Pairing of 12 active spin-½ fermions in an evenly spaced ladder of 4-fold levels: quasi-spin bounds

The model keeps four levels at ε = 0, 1, 2, 3 (in model units), with room for Ω = 2, 2, 2, 2 time-reversed pairs. All 12 spin-½ fermions are paired (seniority 0). With p_j pairs in level j, and S₊ = Σ S_j₊ creating a pair in any state,
H = 2 p₂ + 4 p₃ + 6 p₄ − G S₊S₋, G = 0.4.
Bound the lowest energy E in this sector.

Bounds are rounded outwards (lower ones down, upper ones up), and the terms that go into them to the safe side. Gaps come from the printed numbers, unless stated otherwise.

The levels are quasi-spins 1, 1, 1, 1, with S_j₊S_j₋ = p_j(Ω_j − p_j + 1). The Fermi sea p = (2, 2, 2, 0) gives E ≤ 12 − 0.4·(2·1 + 2·1 + 2·1) = 9.6. The total quasi-spin is ≤ 4, so its Casimir gives S₊S₋ ≤ 6·3 = 18 and E ≥ 12 − 0.4·18 = 4.8. The state φ that attains 18 fills each level to 3/4, and has energy (3/4)·24 − 7.2 ≤ 10.800.

Schur complement. The state φ draws 6 of 8 places without replacement, so its energy variance is (6·2/7)·[112/8 − (24/8)²] ≤ 8.5715. Orthogonal to φ the quasi-spin is ≤ 3, so S₊S₋ ≤ 5·2 and H ≥ 12 − 0.4·10 = 8. The lower root of (10.8 − E)(8 − E) = 8.5715 gives E ≥ 6.154.

Hole pairs as bosons. The full levels have Σ 2ε_jΩ_j = 24, and S₊S₋ = S₋S₊ + 4. Since Ω_j − p_j ≥ S_j₋S_j₊/Ω_j, Cauchy–Schwarz shows that each of the 2 missing pairs takes away at most z, for any z > 6 with G Σ Ω_j/(z − 2ε_j) ≤ 1. At z = 7.531 that sum is 0.4·(2/7.531 + 2/5.531 + 2/3.531 + 2/1.531) < 1, so E ≥ 24 − 1.6 − 2·7.531 ≥ 7.338.

Two-level pieces. Write H as a sum of three pieces, each with one step of the spectrum and a share of G, so that E is at least the sum of their minima. With q pairs above level k, a piece is tridiagonal in q, for two quasi-spins that Perron–Frobenius makes maximal.
k | piece | quasi-spins | q | lowest ≥
1 | 2 q − 0.004 S₊S₋ | 1, 3 | 4 to 6 | 7.9438
2 | 2 q − 0.156 S₊S₋ | 2, 2 | 2 to 4 | 2.1269
3 | 2 q − 0.24 S₊S₋ | 3, 1 | 0 to 2 | −2.1980
Piece 1 has diagonal (7.944, 9.952, 11.976) and off-diagonal −0.004·(√20, √12). Shifted by −7.9438, its pivots are 0.000200, 0.408, 4.0 > 0.
Piece 2 has diagonal (2.44, 4.128, 6.44) and off-diagonal −0.156·(√24, √24). Shifted by −2.1269, its pivots are 0.313, 0.136, 0.0083 > 0.
Piece 3 has diagonal (−1.44, −0.88, 0.64) and off-diagonal −0.24·(√12, √20). Shifted by 2.1980, its pivots are 0.758, 0.406, 0.0014 > 0.
Summing all three, E ≥ 7.872.

Barta. No off-diagonal element of H is positive, so E is at least the least local energy Hψ/ψ of any ψ > 0. With the amplitude Π x_j^p_j on each placement of the 6 pairs, Hψ/ψ = Σ 2ε_j p_j − G[6 + (Σ p_j/x_j)(Σ (Ω_j − p_j) x_j)]. For x = 1, 0.734, 0.469, 0.203, the five lowest of the 10 fillings p and the highest are
(0, 2, 2, 2): 24 − 0.4·(6 + 16.8415·2) ≥ 8.126
(2, 2, 0, 2): 16 − 0.4·(6 + 14.5771·0.938) ≥ 8.130
(2, 0, 2, 2): 20 − 0.4·(6 + 16.1167·1.468) ≥ 8.136
(2, 2, 2, 0): 12 − 0.4·(6 + 8.9892·0.406) ≥ 8.140
(1, 1, 2, 2): 22 − 0.4·(6 + 16.4791·1.734) ≥ 8.170
(1, 2, 2, 1): 18 − 0.4·(6 + 12.9153·1.203) ≥ 9.385
So E ≥ 8.126.

The projected BCS state (S₁₊ + 0.7 S₂₊ + 0.41 S₃₊ + 0.17 S₄₊)⁶|0⟩/6! has a squared norm of about 0.0145, the t⁶ coefficient of (1 + t)² (1 + 0.49 t)² (1 + 0.1681 t)² (1 + 0.0289 t)². It has ⟨p⟩ ≈ 1.93, 1.86, 1.62, 0.580 and, from unrounded values, Σ 2ε_j⟨p_j⟩ ≤ 13.70033 and ⟨S₊S₋⟩ ≥ 13.24321, so E ≤ 13.70033 − 0.4·13.24321 ≤ 8.4031. Barta's least and greatest local energies Hψ/ψ for a converged ψ > 0 (10 components, 10 ms) give 8.3923 ≤ E ≤ 8.3924, with ⟨p⟩ ≈ 1.93, 1.87, 1.65, 0.550. That upper bound is a gain of 1.2076 on the sea, of which this projected state misses 0.89%.

The column G = 0.4 gives the gap from each lower bound above to 8.3924, as a share of that gain. The other two use their own gains, and retuned, unrounded bounds.
method | G = 0.1 | G = 0.4 | G = 1.6 | time
Casimir | 2589% | 297% | 38% | <1 ms
Schur | 3744% | 185% | 3.0% | <1 ms
bosons | 14% | 87% | 24% | 70 ms
two-level pieces | 89% | 43% | 2.2% | 40 ms
Barta | 82% | 22% | 0.78% | 20 ms